Bosons with attraction between neighbours on the Union Jack lattice at filling 1/2

Each site of the infinite Union Jack lattice (a square lattice of A sites, with a B site in every square joined to its corners) holds any number of bosons, n = b†b. An A site (1/2 of all) has 4 square bonds and 4 diagonal bonds, and a B site has 4 diagonal bonds.
H = −Σ_square K_ij − 3 Σ_diagonal K_ij − (3/2) Σ_square n_i n_j − (9/2) Σ_diagonal n_i n_j + Σ u_i, with K_ij = b_i†b_j + h.c. and u = 50n(n − 1).
Bound e, the lowest energy per site at mean density ⟨n⟩ = 1/2.

Bounds and percentage ranges are rounded outwards (lower ends down, upper ends up). Gaps and other percentages come from the printed numbers.

Anderson's bound writes H as a sum of overlapping cluster Hamiltonians h, each at least its lowest level. A chemical potential handles the density: replacing u by v = u + 13.8n shifts e by 6.9. Each h conserves N = Σ n, so small N can be diagonalized (levels at or near the minimum are rounded down, to certified floors). For the tail of large N, h is bounded by a sum of one-site floors, since ±K_ij ≤ n_i + n_j, and 2n_i n_j ≤ n_i² + n_j².
A square bond has h = −K₁₂ − (3/2)n₁n₂ + (1/16)(v₁ + v₂). On |1, 1⟩, |2, 0⟩ (symmetrized) it is [0.225, −2; −2, 7.975]. For N = 0…2 the lowest levels are 0, −0.138, −0.2607. For whole n the floor is 2.375n² − 3.2625n ≥ 3n − 3.8875 on each end, so h ≥ 3N − 7.775, which is at least 1.225 from N = 3 on.
A diagonal bond, from A to B, has h = −3K₁₂ − (9/2)n₁n₂ + (3/16)v₁ + ¼v₂. On |0, 2⟩, |1, 1⟩, |2, 0⟩ it is [31.9, −3√2, 0; −3√2, 1.5375, −3√2; 0, −3√2, 23.925]. For N = 0…2 the lowest levels are 0, −0.0121, 0.21. For whole n the floor is 7.125n² − 9.7875n ≥ 20n − 31.075 on A and 10.25n² − 12.05n ≥ 20n − 23.1 on B, so h ≥ 20N − 54.175, which is at least 5.825 from N = 3 on.
So e ≥ −6.9 − 0.2607 + 2 × (−0.0121) ≥ −7.185.

For the star of bonds around an A site, let h be 0.87u + 11.05n at the centre, plus the mean of 0.13u + 1.76n − 2K − 3n n_centre over its 4 square neighbours, plus the mean of u + 12.81n − 12K − 18n n_centre over its 4 diagonal neighbours. For N = 0…7 the lowest levels are 0, −0.35, −0.63, −0.818, −0.915, −0.9149, −0.798, −0.511, and none is below 0.113 from there to N = 16. For whole n the floor is 33n² − 46.45n ≥ 6n − 19.45 on the centre, 1.25n² − 1.685n ≥ 6n − 11.805 on each of 4 tips and 10.25n² − 12.2975n ≥ 6n − 8.0475 on each of 4 tips, so h ≥ 6N − 98.86, which is at least 3.14 from N = 17 on. The stars add up to H with u replaced by u + 12.81n, so e ≥ −6.405 + 1/2 × (−0.915) ≥ −6.863.

Trial states bound e from above. The best Gutzwiller product of one-site states that was found has probabilities P(0), P(1), … ≈ 0.467, 0.526, 0.007, <0.001, … with |⟨b⟩| = 0.58 on A, and 0.544, 0.452, 0.004, <0.001, … with |⟨b⟩| = 0.55 on B. From its unrounded amplitudes, on-site energy 0.5384, neighbours' interaction −2.6734 and hopping −4.5477 give e ≤ −6.682. Products of clusters of 2 sites, holding 1/4 of the diagonal bonds, give −6.692. Those of 3 sites, holding 1/6 of the square bonds and 1/3 of the diagonal bonds, give −6.696. Those of 4 sites, holding 1/4 of the square bonds and 1/2 of the diagonal bonds, give −6.705.

In the table, a cluster's bonds first have equal weights within a class, each with its share of its ends. Then each u, n, K_ij and n_i n_j gets its own weight. The chemical potential is optimized for every entry. Sectors up to the listed N (lower for a row's smaller clusters) are certified one by one, on symmetric states, which hold the lowest level by Perron–Frobenius. A star's rim is the bonds among its tips. Gaps from the reweighted bounds to −6.705 are relative to T = 4.60, the size of the hopping energy in the cluster product.
clusters | sites | N ≤ | states in the largest sector | e ≥ (equal) | e ≥ (reweighted) | gap | seconds
bonds | 2, 2 | 24 | 25 | −7.182 | −7.052 | 7.5% | 0.2
triangles | 3 | 5 | 12 | −6.994 | −6.994 | 6.3% | 0.03
two triangles on one bond | 4, 4 | 6 | 50 | −6.980 | −6.966 | 5.7% | 0.4
stars | 9, 5 | 16 | 8473 | −6.884 | −6.863 | 3.4% | 6
stars with their rims | 9, 5 | 13 | 26284 | −6.877 | −6.838 | 2.9% | 5

Once averaged over the lattice's symmetries, a state has the same ⟨n⟩, ⟨u⟩ and ⟨K⟩ throughout each class, and reweighting exploits that. The optimum of the equally weighted stars with their rims has these uncertified averages (leaving out a cluster whose bonds' best weights are nearly 0, where any missing share lies):
part | averages | its best share of the class's u or K
α: 1 A site of degree 8 | ⟨n⟩ = 0.52, ⟨u⟩ = 0.60 | 0.47
β: 4 A sites of degree 3 | ⟨n⟩ = 0.51, ⟨u⟩ = 0.56 | 0.53
γ: 4 B sites of degree 3 | ⟨n⟩ = 0.43, ⟨u⟩ = 0.30 | 1.00
4 square bonds α–β | ⟨K⟩ = 0.72 | 1.00
4 diagonal bonds α–γ | ⟨K⟩ = 0.69 | 0.45
8 diagonal bonds β–γ | ⟨K⟩ = 0.70 | 0.55
After reweighting, ⟨u⟩ = 0.66 on A sites, ⟨u⟩ = 0.35 on B sites, ⟨K⟩ = 0.73 on square bonds and ⟨K⟩ = 0.71 on diagonal bonds. Leaving the weights of n, of u or of the bonds unoptimized gives −6.850, −6.853 or −6.863. With all weights free, also making equivalent sites agree on every P(n) up to n = 4 adds nothing visible. Thus −6.838 ≤ e ≤ −6.705, and the Gutzwiller bound is too high by 0.50% to 3.4% of T.

With the hopping scaled by s, using reweighted stars:
s | e ≥ | Gutzwiller e ≤ | its largest |⟨b⟩|
1/4 | −5.290 | −3.583 | 0.52
1/2 | −5.418 | −4.545 | 0.54
3/4 | −5.726 | −5.579 | 0.56
5/4 | −8.154 | −7.851 | 0.60
3/2 | −9.498 | −9.082 | 0.62
2 | −12.314 | −11.705 | 0.64
As e is concave in s, the true hopping energy at s = 1 is at least (−9.498 + 6.705)/0.5 = −5.586 and at most (−6.705 + 5.726)/0.25 = −3.916.